Inner projections for two electrons on a 3-sphere

Two electrons on the surface of a 3-sphere in ℝ⁴ have H = −½(∇₁² + ∇₂²) + V, with V = 2/r along the chord r, for unit radius. For a radius of 2 bohr the energy is E/4 hartree. E is the second level of symmetry ³Pᵉ, whose states are functions of r times x₁y₂ − x₂y₁.

Bounds are rounded outwards (lower ones down, upper ones up). Gaps come from the printed numbers.

Write the state as f(r) times the free state with orbital momenta 1 and 1. On f, H = 3 + K + V, and means ⟨…⟩ have the weight r⁴(4 − r²)^(3/2) on [0, 2]. Here Krᵏ = ¼k(k + 8) rᵏ − k(k + 3) rᵏ⁻², so Kr = −4/r + (9/4)r and Kr² = −10 + 5r². Its levels are 0, 5, 12, 21, … ⟨Krᵏ⟩ = 0 and ⟨r⟩ = μ = (4096/945)/π ≈ 1.379680 give ⟨r⁻¹⟩ = (9/16)μ, ⟨r²⟩ = 2, ⟨r³⟩ = (24/11)μ, ⟨r⁴⟩ = 14/3 and ⟨r⁵⟩ = (768/143)μ.

Schwarz's inequality gives V ≥ |g⟩⟨g|/⟨g²/V⟩ for any g. Choosing g = (K − ε)f makes this weaker repulsion solvable: it lifts as many of K's levels above ε as the quadratic form G = ⟨fg⟩ + ⟨g²/V⟩ has negative directions. Try f = 1 − (1/2)r², with Kf = 5 − (5/2)r² and 1/V = r/2:
⟨f²⟩ = ⟨1 − r² + (1/4)r⁴⟩ = 1 − 2 + 7/6 = 1/6
⟨rf²⟩ = ⟨r − r³ + (1/4)r⁵⟩ = μ − (24/11)μ + (192/143)μ = (23/143)μ.
So G ≈ 0.11095(ε − 5)² − 0.16667(ε − 5), negative from 5.000 to 6.502. Hence E − 3 ≥ 6.502.

At ε = 6.744, one of two levels must be lifted:
f = 1 + 1.14r − 1.26r²
g = −4.56/r + 5.856 − 5.12316r + 2.19744r²
⟨fg⟩ ≈ −0.8037061
⟨g²/V⟩ ≈ 0.8036832.
G ≈ −0.0000229 < 0, so E − 3 ≥ 6.744. Bazley's projection on 2, 3, 4, 8 and 16 of K's eigenfunctions gives 6.607, 6.720, 6.743, 6.7568 and 6.75809.

Building f from the first n of 1, r, r², …, with Rayleigh–Ritz in the same, encloses E − 3. Gaps are relative to V's shift of this level, about 1.76.
n | lower | upper | gap | time
3 | 6.744 | 6.761 | 0.97% | 10 ms
4 | 6.758178 | 6.758214 | 0.0020% | 10 ms
6 | 6.7582110616 | 6.7582110675 | 3.4×10⁻⁷% | 20 ms
So 9.7582110616 ≤ E ≤ 9.7582110675.